Consistent marginals for a spin-½ chain with XXX, XZ and ZZ terms

Each site n ∈ ℤ has a spin ½, with Pauli matrices Xₙ, Yₙ, Zₙ, and

H = Σₙ [XₙXₙ₊₁Xₙ₊₂ + XₙZₙ₊₁ + ZₙZₙ₊₁].

Bound the ground-state energy per site, e, by requiring a cluster's density matrix to look translation invariant.

Gaps and percentages come from the printed, rounded numbers, unless stated otherwise.

On sites 1…4, sharing each term equally among its copies gives

K = (1/2) (X₁X₂X₃ + X₂X₃X₄) + (1/3) (X₁Z₂ + X₂Z₃ + X₃Z₄ + Z₁Z₂ + Z₂Z₃ + Z₃Z₄),

whose translates add up to H. The lowest of the 16 levels of K is −1.7194. So e ≥ −1.720 (bounds are verified and rounded outwards). Averaged over translations, the true state has the same reduced density matrix (marginal) on sites 1, 2, 3 and on 2, 3, 4, and minimizing ⟨K⟩ under that condition raises the bound to −1.558. To see what matters, each row below requires one more operator to have the same mean on all its copies in the cluster. Each was picked for its gain and simplicity, from up to 13 tried at that step.

operator | copies' means in the previous optimal density matrix | e ≥ | part of the full gain so far | lost if only this row is dropped (from unrounded values)
ZₙZₙ₊₁ | −0.54, −0.84, −0.57 | −1.687 | 20% | 41%
XₙZₙ₊₁ | −0.32, −0.30, −0.57 | −1.632 | 54% | 6%
XₙXₙ₊₁Xₙ₊₂ | −0.68, −0.51 | −1.582 | 85% | 3%
ZₙXₙ₊₁ | −0.18, −0.09, 0.10 | −1.582 | 85% | 3%
YₙYₙ₊₁Zₙ₊₂ | −0.32, 0.01 | −1.581 | 86% | 3%
Xₙ | 0.58, −0.14, 0.16, 0.58 | −1.576 | 89% | 3%

The multipliers of these conditions add terms that cancel between translates. Rounded, they give the certificate

K′ = 0.32 X₁X₂X₃ + 0.68 X₂X₃X₄ + 0.44 X₁Z₂ + 0.4 X₂Z₃ + 0.16 X₃Z₄ + 0.64 Z₁Z₂ + 0.06 Z₂Z₃ + 0.3 Z₃Z₄ − 0.02 Z₁X₂ − 0.06 Z₂X₃ + 0.08 Z₃X₄ − 0.1 Y₁Y₂Z₃ + 0.1 Y₂Y₃Z₄ + 0.02 X₁ − 0.02 X₂.

The lowest of the 16 levels of K′ is −1.5825. So e ≥ −1.583. The last row's −1.576 uses the multipliers before rounding, and the full −1.558 uses all the conditions, in separate certificates.

Matrix-product states of bond dimension χ give e ≤ −1.407 (χ = 2), −1.424 (χ = 4), −1.433 (χ = 8) and −1.435 (χ = 16 to 32). The best product state found has −1.212, so the correlation energy is about 0.223. The table's three lower bounds impose no condition, equal means for the terms of H, and equal marginals. The gap from the third to −1.435 is given relative to the correlation energy.

cluster | states | no condition | terms of H | marginals | gap | time
1, 2, 3 | 8 | −2.141 | −2.122 | −2.100 | 298% | 0.3 s
1…4 | 16 | −1.720 | −1.582 | −1.558 | 55% | 0.01 s
1…5 | 32 | −1.616 | −1.570 | −1.554 | 53% | 0.02 s
1…6 | 64 | −1.640 | −1.562 | −1.554 | 53% | 0.1 s
1…7 | 128 | −1.572 | −1.512 | −1.476 | 18% | 2 s

Hence −1.476 ≤ e ≤ −1.435. The lower bound comes from the marginals on sites 1…7, by a separate certificate that is not printed. On sites 1…7, operators outside H close 47% of the gap left at −1.512.

uncertified mean | optimum on 4 spins | on 7 | trial state
XₙXₙ₊₁Xₙ₊₂ | −0.617 | −0.571 | −0.525
XₙZₙ₊₁ | −0.278 | −0.279 | −0.305
ZₙZₙ₊₁ | −0.662 | −0.625 | −0.605
ZₙXₙ₊₁ | −0.034 | −0.011 | 0.024
YₙYₙ₊₁Zₙ₊₂ | 0.018 | −0.001 | −0.001
Xₙ | 0.003 | 0.057 | 0.153

The optimum has entropy 1.59 bits on sites 1…4 but 1.77 on 1, 2, 3, a drop that no translation-invariant state can have. On 1…7 the drop is 0.23 bits.

With coefficient g on O = ZₙZₙ₊₁, equal marginals within sites 1…6 and freshly optimized trial states with χ ≤ 16 give:

g | e ≥ | e ≤ | product state | gap | ⟨O⟩ at the optimum | in the trial state
0.25 | −1.1867 | −1.1775 | −1.1629 | 63% | −0.240 | −0.140
0.5 | −1.272 | −1.228 | −1.174 | 81% | −0.431 | −0.265
1 | −1.554 | −1.435 | −1.212 | 53% | −0.668 | −0.611
1.5 | −1.922 | −1.806 | −1.652 | 75% | −0.793 | −0.822
2 | −2.337 | −2.237 | −2.118 | 84% | −0.862 | −0.892